18 particles with the Yukawa repulsion exp(−2r)/r in a periodic 2D cell

18 identical classical particles lie in a periodic cell of area 18, which is a 1 : √2 rectangle. They and their images interact by v(r) = exp(−2r)/r. Enclose e₀, the least value of the energy per particle e.

Bounds, including those on the frustration, are rounded outwards (lower ones down, upper ones up). Gaps come from the printed bounds.

The edges are 3.568, 5.045, and the wave exp(2πik·x) with indices (n₁ n₂) has k² = q/25.456, where q = 2n₁² + n₂². Take Ewald's split v = s + w with s = ∫ exp(−τr²) exp(−1/τ) dτ/√(πτ) over τ > π, and let a hat denote the Fourier transform. Then e = b + ½ Σ s(r) + ½ Σ m ŵ(k). The first sum is over a particle's partners and images, averaged over particles, and the second over k ≠ 0, with m = |Σ exp(2πik·x)|²/324. The constant is b = [ŵ(0) − w(0)]/2 = 0.36505. Both sums are nonnegative, so e₀ ≥ 0.3650.

A Bravais lattice fits if its reciprocal basis has integer indices with determinant ±18. The best found are:
basis | q | first three r (partners) | ½ Σ s | ½ Σ m ŵ | e, at most
(1 5) (3 −3) | 27, 27 | 1.03 (4), 1.189 (2), 1.682 (2) | 0.01661 | 0.01445 | 0.3962
(2 4) (2 −5) | 24, 33 | 0.971 (2), 1.139 (4), 1.784 (4) | 0.01776 | 0.01536 | 0.3982
(2 −4) (3 3) | 24, 27 | 0.971 (2), 1.03 (2), 1.415 (4) | 0.0197 | 0.0170 | 0.4018
(3 2) (3 −4) | 22, 34 | 0.93 (2), 1.156 (2), 1.189 (2) | 0.0209 | 0.0179 | 0.4039
None of 304 numerical descents beats the first.

Following Delsarte and Yudin, move a function g(x) = Σ g_k cos(2πk·x)/18 from the first sum to the second. Both stay nonnegative if g lies below s summed over images and g_k ≥ −ŵ(k), and the bound rises by [g₀ − g(0)]/2. Linear programs find g, and Taylor bounds on boxes prove the inequality. Gaps are relative to the 0.0312 between b and the upper bound. Unused waves have g_k = 0, so their ½ Σ m ŵ is dropped, which is listed for the best trial on the same scale. The relaxed (dual) optimum can give an unused wave an impossible m ≤ −0.002, and the first with k² < 5.5 is named.
q up to | waves | lower bound | gap | dropped | violated | seconds
8 | 16 | 0.3675 | 92% | 46% | m(0 3) = −0.75 | 0.1
17 | 36 | 0.3781 | 58% | 46% | m(1 4) = −0.28 | 0.1
27 | 64 | 0.3873 | 29% | 5.3% | m(4 3) = −0.32 | 0.2
57 | 132 | 0.3945 | 5.4% | under 0.1% | m(5 3) = −0.34 | 0.3
83 | 190 | 0.3950 | 3.8% | under 0.1% | m(6 4) = −0.11 | 0.7
128 | 278 | 0.3950 | 3.8% | under 0.1% | m(2 11) = −0.15 | 0.9
So 0.3950 ≤ e₀ ≤ 0.3962.

Some waves of the best certificate, with m averaged over those related by symmetry (uncertified; 0 means zero within the solvers' tolerance):
indices | number | q | k | ŵ | ŵ + g_k | m, relaxed | m, trial
(0 1) | 2 | 1 | 0.198 | 0.926 | 0.958 | 0 | 0
(1 0) | 2 | 2 | 0.280 | 0.678 | 0.703 | 0 | 0
(1 1) | 4 | 3 | 0.343 | 0.514 | 0.530 | 0 | 0
(0 4) | 2 | 16 | 0.793 | 0.0377 | 0.0250 | 0 | 0
(2 3) | 4 | 17 | 0.817 | 0.0318 | 0.0152 | 0 | 0
(1 4) | 4 | 18 | 0.841 | 0.0269 | 0.0127 | 0 | 0
(3 0) | 2 | 18 | 0.841 | 0.0269 | 0.00904 | 0 | 0
(3 1) | 4 | 19 | 0.864 | 0.0228 | 0.00670 | 0 | 0
(3 2) | 4 | 22 | 0.930 | 0.0140 | 0.0022 | 0 | 0
(2 4) | 4 | 24 | 0.971 | 0.0102 | 0 | 0.086 | 0
(0 5) | 2 | 25 | 0.991 | 0.00872 | 0.00042 | 0 | 0
(1 5) | 4 | 27 | 1.030 | 0.00639 | 0 | 0.26 | 0.50
(3 3) | 4 | 27 | 1.030 | 0.00639 | 0 | 0.42 | 0.50
(4 0) | 2 | 32 | 1.121 | 0.00299 | 0 | 0.24 | 0
(2 5) | 4 | 33 | 1.139 | 0.00257 | 0 | 0.16 | 0
(4 1) | 4 | 33 | 1.139 | 0.00257 | 0 | 0.18 | 0
(3 4) | 4 | 34 | 1.156 | 0.00222 | 0 | 0.11 | 0
(0 6) | 2 | 36 | 1.189 | 0.00165 | 0 | 0.30 | 0
(4 2) | 4 | 36 | 1.189 | 0.00165 | 0 | 0.071 | 0.50
(1 6) | 4 | 38 | 1.222 | 0.00123 | 0.0011 | 0 | 0
(2 8) | 4 | 72 | 1.682 | 1.04×10⁻⁵ | 6.9×10⁻⁵ | 0 | 0.50
Over all waves, and from unrounded values, the trial's ½ Σ (ŵ + g_k) m is 7% of the gap, with 6% from (2 8), and its pairs' s − g is the rest.

The infinite triangular crystal has e = 0.39354. This cell provably frustrates it, by between 0.0014 and 0.0027 per particle.